Gap of a frustration-free condensate with 6 modes

N bosons with annihilators a, b, c, d, e, f have the Hamiltonian H/N, where H = B₁†B₁ + 3B₂†B₂ + 2B₃†B₃ + B₄†B₄ + 2B₅†B₅ + 3B₆†B₆ and
B₁ = 4ac − b²
B₂ = 2ae − bd
B₃ = af − d²
B₄ = be − 2cd
B₅ = bf − 2de
B₆ = cf − e²
Bound the least nonzero level Δ as N → ∞.

All bounds are rounded outwards (lower ones down, upper ones up). The percentage width comes from the printed bounds.

H is a sum of positive terms hᵢⱼ, one for each pair of particles. On monomials in the creation operators it acts by differentiation, and is an integer matrix. It conserves n(b) + 2n(c) + n(e) and n(b) + 2n(c) − n(d) − 2n(f). Two particles: H = [[16,−8], [−4,2]] on ac,b²; H = [[12,−6], [−6,3]] on ae,bd; H = [[2,−4], [−2,4]] on af,d²; H = [[1,−2], [−2,4]] on be,cd; H = [[2,−4], [−4,8]] on bf,de; H = [[3,−6], [−3,6]] on cf,e²; and H = 0 on any other pair. So a pair term has norm 18.

Upper bounds. A condensate φ on which every B vanishes has zero energy. Move one boson to an eigenvector of the weighted sum of ∇B∇Bᵀ/|φ|². That state is an eigenstate of H/N up to an error of order 1/√N, so each nonzero eigenvalue x is at least Δ. A search for condensates with low x gave these examples. By amplitudes a:b:c:d:e:f,
1:0:0:0:0:0 has [[0,0,0,0,0,0], [0,0,0,0,0,0], [0,0,16,0,0,0], [0,0,0,0,0,0], [0,0,0,0,12,0], [0,0,0,0,0,2]], x³(x − 2)(x − 12)(x − 16) = 0, so Δ ≤ 2.
0:0:0:0:0:1 has [[2,0,0,0,0,0], [0,2,0,0,0,0], [0,0,3,0,0,0], [0,0,0,0,0,0], [0,0,0,0,0,0], [0,0,0,0,0,0]], x³(x − 2)²(x − 3) = 0, so Δ ≤ 2.
16:8:1:0:0:0 has [[16,−64,256,0,0,0], [−64,256,−1024,0,0,0], [256,−1024,4096,0,0,0], [0,0,0,196,−784,0], [0,0,0,−784,3136,0], [0,0,0,0,0,643]]/321, x³(321x − 643)(321x − 3332)(107x − 1456) = 0, so Δ ≤ 643/321.
1:0:0:6:0:36 has [[2592,0,0,−864,0,72], [0,2700,0,0,−900,0], [0,0,4048,0,0,0], [−864,0,0,288,0,−24], [0,−900,0,0,300,0], [72,0,0,−24,0,2]]/1333, x³(1333x − 2882)(1333x − 3000)(1333x − 4048) = 0, so Δ ≤ 2.163.
0:0:1:0:6:36 has [[3040,0,0,0,0,0], [0,2628,0,−876,0,0], [0,0,3888,0,−1296,108], [0,−876,0,292,0,0], [0,0,−1296,0,432,−36], [0,0,108,0,−36,3]]/1333, x³(1333x − 2920)(1333x − 3040)(1333x − 4323) = 0, so Δ ≤ 2.191.
1:2:1:6:6:36 has [[3040,−232,16,−936,72,72], [−232,2752,−88,−840,−888,144], [16,−88,4048,24,−1320,108], [−936,−840,24,592,272,−72], [72,−888,−1320,272,736,−84], [72,144,108,−72,−84,13]]/1374, so Δ ≤ 2.364.

Lower bounds. H² sums products of pair terms that coincide (≥ 0), share one particle (T) or are disjoint (R ≥ 0). If T + tR ≥ κH for n particles and some fixed t, averaging over the n-subsets of N particles gives T + tR(n − 3)/(N − 3) ≥ κH(N − 2)/(n − 2). For large N the left side is at most H², so Δ ≥ κ/(n − 2). For n = 3, κ is the least generalized eigenvalue away from the zero mode. On the classes of connected states on which H acts, leaving out repeated spectra:
a²c,ab²: H = [[32,−8], [−8,2]], T = [[512,−128], [−128,32]], κ = 16
a²e,abd: H = [[24,−6], [−12,3]], T = [[288,−72], [−144,36]], κ = 12
a²f,ad²: H = [[4,−4], [−4,4]], T = [[8,−8], [−8,8]], κ = 2
abc,b³: H = [[16,−24], [−4,6]], T = [[64,−96], [−16,24]], κ = 4
abe,acd,b²d: H = [[13,−2,−12], [−2,20,−8], [−6,−4,8]], T = [[60,−8,−56], [−8,128,−56], [−28,−28,42]], 16κ² − 177κ + 476 = 0, κ = (177 − √865)/32
abf,ade,bd²: H = [[4,−4,−4], [−4,20,−12], [−2,−6,10]], T = [[8,−32,16], [−32,228,−164], [8,−82,66]], 4κ² − 51κ + 50 = 0, κ = (51 − √1801)/8
ace,b²e,bcd: H = [[28,−8,−6], [−4,4,−2], [−6,−4,7]], T = [[384,−88,−104], [−44,10,12], [−104,24,28]], 10κ² − 139κ − 4 = 0, κ = −0.02872
acf,ae²,b²f,bde,cd²: H = [[21,−6,−8,0,−4], [−3,30,0,−6,0], [−4,0,6,−4,0], [0,−12,−8,12,−4], [−2,0,0,−2,12]], T = [[172,−252,−72,76,−108], [−126,576,72,−162,36], [−36,72,24,−32,32], [76,−324,−64,126,−76], [−54,36,32,−38,96]], 81κ⁴ − 2885κ³ + 28299κ² − 86122κ + 57000 = 0, κ = 0.9087
adf,d³: H = [[2,−12], [−2,12]], T = [[16,−96], [−16,96]], κ = 8
aef,bdf,d²e: H = [[14,−6,−4], [−6,5,−8], [−2,−4,20]], T = [[48,−8,−64], [−8,28,−96], [−32,−48,256]], 17κ² − 268κ + 640 = 0, κ = 2.934
bcf,be²,cde: H = [[5,−6,−4], [−3,8,−2], [−4,−4,12]], T = [[12,−8,−16], [−4,26,−18], [−16,−36,68]], 11κ² − 89κ + 140 = 0, κ = (89 − √1761)/22
bef,cdf,de²: H = [[3,−2,−8], [−2,7,−6], [−4,−3,22]], T = [[20,14,−108], [14,24,−104], [−54,−52,320]], 17κ² − 268κ + 284 = 0, κ = 1.143
c²f,ce²: H = [[6,−6], [−6,6]], T = [[18,−18], [−18,18]], κ = 3
That proves nothing.
For n = 4, t = 1, κ is the least generalized eigenvalue away from the zero mode. On the worst classes of connected states on which H acts, leaving out repeated spectra:
abce,ac²d,b³e,b²cd: H = [[29,−4,−24,−12], [−2,40,0,−8], [−4,0,9,−2], [−6,−8,−6,12]], T + R = [[544,−160,−408,−232], [−80,1056,96,−248], [−68,32,66,16], [−116,−248,48,146]], 68κ³ − 3259κ² + 41662κ − 85312 = 0, κ = 2.517
abcf,abe²,acde,b³f,b²de,bcd²: H = [[23,−6,−4,−24,0,−4], [−3,32,−2,0,−12,0], [−4,−4,40,0,−8,−12], [−4,0,0,12,−4,0], [0,−12,−4,−12,18,−4], [−2,0,−6,0,−4,18]], T + R = [[320,−260,−176,−408,216,−92], [−130,770,−74,216,−404,84], [−176,−148,1160,192,−224,−468], [−68,72,32,120,−80,32], [108,−404,−112,−240,348,−76], [−46,84,−234,96,−76,266]], κ = 3.042
bef²,cdf²,de²f: H = [[5,−2,−8], [−2,10,−6], [−8,−6,22]], T + R = [[48,28,−124], [28,66,−122], [−124,−122,370]], 23κ² − 461κ + 1192 = 0, κ = 3.050
So Δ ≥ 1.25.

Lower bounds on Δ as n grows. Knabe's version uses only the n-particle gap ε and the pair term's norm, and the other columns are κ/(n − 2):
n | largest matrix | gap ε of H ≥ | Knabe (ε − 18)/(n − 2) | t = 0 | t = 1 | t = 100 | seconds
3 | 5 | 7.693 | none | fails (≈ −0.029) | fails (≈ −0.029) | fails (≈ −0.029) | 0.05
4 | 6 | 10 | none | 0.982 | 1.25 | 1.52 | 0.2
5 | 9 | 12 | none | 1.36 | 1.71 | 1.74 | 0.4
7 | 18 | 16 | none | 1.74 | 1.84 | 1.87 | 0.8
10 | 40 | 22 | 1/2 | 1.88 | 1.913 | 1.929 | 2

So 1.929 ≤ Δ ≤ 2, a width of 3.6% of the upper bound. A worst state (uncertified) at n = 10, t = 100 has mean composition 49:37:1:4:1:8%, against 100:0:0:0:0:0% for the nearest tied best condensate above.